An exotic atom with two p̄, two K⁻ and one π⁻ around a charge 5

Two p̄, two K⁻ and one π⁻, with masses rounded to 6.7, 7/2 and 1, move in the continuum around a fixed point charge, with Coulomb forces alone: H = Σ (pᵢ²/(2mᵢ) − 5/rᵢ) + Σ 1/rᵢⱼ. The p̄ are spin-½ fermions. The K⁻ are bosons. Bound the lowest energy E.

Final and intermediate bounds are rounded outwards (lower ones down, upper ones up). Gaps come from the printed bounds.

1. No repulsion. The 1s orbitals have exponents 67/2, 35/2 and 5 and energies −335/4, −175/4 and −25/2, so E ≥ −2·(335/4) − 2·(175/4) − 25/2 = −267.5.

2. Pair projections. By Cauchy–Schwarz, 1/rᵢⱼ is at least 1/⟨rᵢⱼ⟩ times the projector on both being in 1s. For 1s exponents a and b, ⟨r⟩ = 3/(2a) + 3/(2b) − (3a² + 7ab + 3b²)/(2(a + b)³). With lengths in units of 1/5:
p̄p̄: ⟨r⟩ = 35/(16·6.7) ≤ 0.3265, and 5/0.3265 ≥ 15.31
p̄K⁻: ⟨r⟩ = 3/13.4 + 3/7 − (3·6.7² + 7·6.7·(7/2) + 3·(7/2)²)/(2·10.2³) ≤ 0.4944, and 5/0.4944 ≥ 10.11
p̄π⁻: ⟨r⟩ = 3/13.4 + 3/2 − (3·6.7² + 7·6.7 + 3·1²)/(2·7.7³) ≤ 1.522, and 5/1.522 ≥ 3.28
K⁻K⁻: ⟨r⟩ = 35/(16·(7/2)) = 0.625, and 5/0.625 = 8
K⁻π⁻: ⟨r⟩ = 3/7 + 3/2 − (3·(7/2)² + 7·(7/2) + 3·1²)/(2·(9/2)³) ≤ 1.577, and 5/1.577 ≥ 3.17
Leaving 1s costs at least 62.8 for p̄, 32.8 for K⁻ and 9.3 for π⁻. The projectors commute, so it's enough to list the extra energy by how many of each species stay in 1s:
(2, 2, 1): 15.31 + 4·10.11 + 2·3.28 + 8 + 2·3.17 = 76.65
(2, 2, 0): 9.3 + 15.31 + 4·10.11 + 8 = 73.05
(2, 1, 1): 32.8 + 15.31 + 2·10.11 + 2·3.28 + 3.17 = 78.06
(2, 1, 0): 32.8 + 9.3 + 15.31 + 2·10.11 = 77.63
(2, 0, 1): 2·32.8 + 15.31 + 2·3.28 = 87.47
(2, 0, 0): 2·32.8 + 9.3 + 15.31 = 90.21
(1, 2, 1): 62.8 + 2·10.11 + 3.28 + 8 + 2·3.17 = 100.64
(1, 2, 0): 62.8 + 9.3 + 2·10.11 + 8 = 100.32
In all other cases the excitations alone cost more than the first row. The least is at (2, 2, 0), so E ≥ −535/2 + 73.05 ≥ −194.5.

3. A trial state. The orbital e^(−ar) has ⟨p²⟩ = a² and ⟨1/r⟩ = a, and repels e^(−br) by ab(a² + 3ab + b²)/(a + b)³. Use e^(−30r) for p̄, e^(−12r) for K⁻ and e^(−r) for π⁻, with opposite spins for the two p̄.
p̄: 30²/13.4 − 5·30 ≤ −82.8
K⁻: 12²/7 − 5·12 ≤ −39.4
π⁻: 1²/2 − 5 = −4.5
p̄p̄: ⟨1/r⟩ = 5·30/8 = 18.75
p̄K⁻: ⟨1/r⟩ = 30·12·(30² + 3·30·12 + 12²)/42³ ≤ 10.33
p̄π⁻: ⟨1/r⟩ = 30·(30² + 3·30 + 1²)/31³ ≤ 1.00
K⁻K⁻: ⟨1/r⟩ = 5·12/8 = 7.5
K⁻π⁻: ⟨1/r⟩ = 12·(12² + 3·12 + 1²)/13³ ≤ 0.99
E ≤ −2·82.8 − 2·39.4 − 4.5 + 18.75 + 4·10.33 + 2 + 7.5 + 2·0.99 ≤ −177.3.

Result: −194.5 ≤ E ≤ −177.3. The gap is 19.1% of the trial energy's rise above step 1, 90.2. The trial orbitals correspond to charges of about 4.48 for p̄, 3.43 for K⁻ and 1.00 for π⁻. Step 2 is limited by the escape of one π⁻ from 1s, which saves 3.6 against (2, 2, 1).

Second case. Two p̄, two K⁻ and one π⁻, with masses rounded to 6.7, 7/2 and 1, move in the continuum around a fixed point charge, with Coulomb forces alone: H = Σ (pᵢ²/(2mᵢ) − 6/rᵢ) + Σ 1/rᵢⱼ.

1. No repulsion. The 1s orbitals have exponents 40.2, 21 and 6 and energies −120.6, −63 and −18, so E ≥ −2·120.6 − 2·63 − 18 = −385.2.

2. Pair projections. With lengths in units of 1/6:
p̄p̄: ⟨r⟩ = 35/(16·6.7) ≤ 0.3265, and 6/0.3265 ≥ 18.37
p̄K⁻: ⟨r⟩ = 3/13.4 + 3/7 − (3·6.7² + 7·6.7·(7/2) + 3·(7/2)²)/(2·10.2³) ≤ 0.4944, and 6/0.4944 ≥ 12.13
p̄π⁻: ⟨r⟩ = 3/13.4 + 3/2 − (3·6.7² + 7·6.7 + 3·1²)/(2·7.7³) ≤ 1.522, and 6/1.522 ≥ 3.94
K⁻K⁻: ⟨r⟩ = 35/(16·(7/2)) = 0.625, and 6/0.625 = 9.6
K⁻π⁻: ⟨r⟩ = 3/7 + 3/2 − (3·(7/2)² + 7·(7/2) + 3·1²)/(2·(9/2)³) ≤ 1.577, and 6/1.577 ≥ 3.80
Leaving 1s costs at least 90.4 for p̄, 47.2 for K⁻ and 13.5 for π⁻.
(2, 2, 1): 18.37 + 4·12.13 + 2·3.94 + 9.6 + 2·3.80 = 91.97
(2, 2, 0): 13.5 + 18.37 + 4·12.13 + 9.6 = 89.99
(2, 1, 1): 47.2 + 18.37 + 2·12.13 + 2·3.94 + 3.80 = 101.51
(2, 1, 0): 47.2 + 13.5 + 18.37 + 2·12.13 = 103.33
(1, 2, 1): 90.4 + 2·12.13 + 3.94 + 9.6 + 2·3.80 = 135.8
In all other cases the excitations alone cost more than the first row. The least is at (2, 2, 0), so E ≥ −385.2 + 89.99 ≥ −295.3.

3. A trial state. Use e^(−37r) for p̄, e^(−15r) for K⁻ and e^(−2r) for π⁻, with opposite spins for the two p̄.
p̄: 37²/13.4 − 6·37 ≤ −119.8
K⁻: 15²/7 − 6·15 ≤ −57.8
π⁻: 2²/2 − 6·2 = −10
p̄p̄: ⟨1/r⟩ = 5·37/8 ≤ 23.13
p̄K⁻: ⟨1/r⟩ = 37·15·(37² + 3·37·15 + 15²)/52³ ≤ 12.87
p̄π⁻: ⟨1/r⟩ = 37·2·(37² + 3·37·2 + 2²)/39³ ≤ 1.99
K⁻K⁻: ⟨1/r⟩ = 5·15/8 ≤ 9.38
K⁻π⁻: ⟨1/r⟩ = 15·2·(15² + 3·15·2 + 2²)/17³ ≤ 1.95
E ≤ −2·119.8 − 2·57.8 − 10 + 23.13 + 4·12.87 + 2·1.99 + 9.38 + 2·1.95 ≤ −273.3.

Result: −295.3 ≤ E ≤ −273.3. The gap is 19.7% of the trial energy's rise above step 1, 111.9. The trial orbitals correspond to charges of about 5.52 for p̄, 4.29 for K⁻ and 2.00 for π⁻. Step 2 is limited by the escape of one π⁻ from 1s, which saves 1.98 against (2, 2, 1).

Third case. Two p̄, two K⁻ and one π⁻, with masses rounded to 6.7, 7/2 and 1, move in the continuum around a fixed point charge, with Coulomb forces alone: H = Σ (pᵢ²/(2mᵢ) − 30/rᵢ) + Σ 1/rᵢⱼ.

1. No repulsion. The 1s orbitals have exponents 201, 105 and 30 and energies −3015, −1575 and −450, so E ≥ −2·3015 − 2·1575 − 450 = −9630.

2. Pair projections. With lengths in units of 1/30:
p̄p̄: ⟨r⟩ = 35/(16·6.7) ≤ 0.3265, and 30/0.3265 ≥ 91.88
p̄K⁻: ⟨r⟩ = 3/13.4 + 3/7 − (3·6.7² + 7·6.7·(7/2) + 3·(7/2)²)/(2·10.2³) ≤ 0.4944, and 30/0.4944 ≥ 60.67
p̄π⁻: ⟨r⟩ = 3/13.4 + 3/2 − (3·6.7² + 7·6.7 + 3·1²)/(2·7.7³) ≤ 1.522, and 30/1.522 ≥ 19.71
K⁻K⁻: ⟨r⟩ = 35/(16·(7/2)) = 0.625, and 30/0.625 = 48
K⁻π⁻: ⟨r⟩ = 3/7 + 3/2 − (3·(7/2)² + 7·(7/2) + 3·1²)/(2·(9/2)³) ≤ 1.577, and 30/1.577 ≥ 19.02
Leaving 1s costs at least 2261.2 for p̄, 1181.2 for K⁻ and 337.5 for π⁻.
(2, 2, 1): 91.88 + 4·60.67 + 2·19.71 + 48 + 2·19.02 = 460.02
(2, 2, 0): 337.5 + 91.88 + 4·60.67 + 48 = 720.06
(2, 1, 1): 1181.2 + 91.88 + 2·60.67 + 2·19.71 + 19.02 = 1452.86
(1, 2, 1): 2261.2 + 2·60.67 + 19.71 + 48 + 2·19.02 = 2488.29
In all other cases the excitations alone cost more than the first row. The least is at (2, 2, 1), so E ≥ −9630 + 460.02 ≥ −9170.0.

3. A trial state. Use e^(−197r) for p̄, e^(−100r) for K⁻ and e^(−27r) for π⁻, with opposite spins for the two p̄.
p̄: 197²/13.4 − 30·197 ≤ −3013.8
K⁻: 100²/7 − 30·100 ≤ −1571.4
π⁻: 27²/2 − 30·27 = −445.5
p̄p̄: ⟨1/r⟩ = 5·197/8 ≤ 123.13
p̄K⁻: ⟨1/r⟩ = 197·100·(197² + 3·197·100 + 100²)/297³ ≤ 81.15
p̄π⁻: ⟨1/r⟩ = 197·27·(197² + 3·197·27 + 27²)/224³ ≤ 26.27
K⁻K⁻: ⟨1/r⟩ = 5·100/8 = 62.5
K⁻π⁻: ⟨1/r⟩ = 100·27·(100² + 3·100·27 + 27²)/127³ ≤ 24.82
E ≤ −2·3013.8 − 2·1571.4 − 445.5 + 123.13 + 4·81.15 + 2·26.27 + 62.5 + 2·24.82 ≤ −9003.4.

Result: −9170.0 ≤ E ≤ −9003.4. The gap is 26.6% of the trial energy's rise above step 1, 626.6. The trial orbitals correspond to charges of about 29.4 for p̄, 28.6 for K⁻ and 27.0 for π⁻.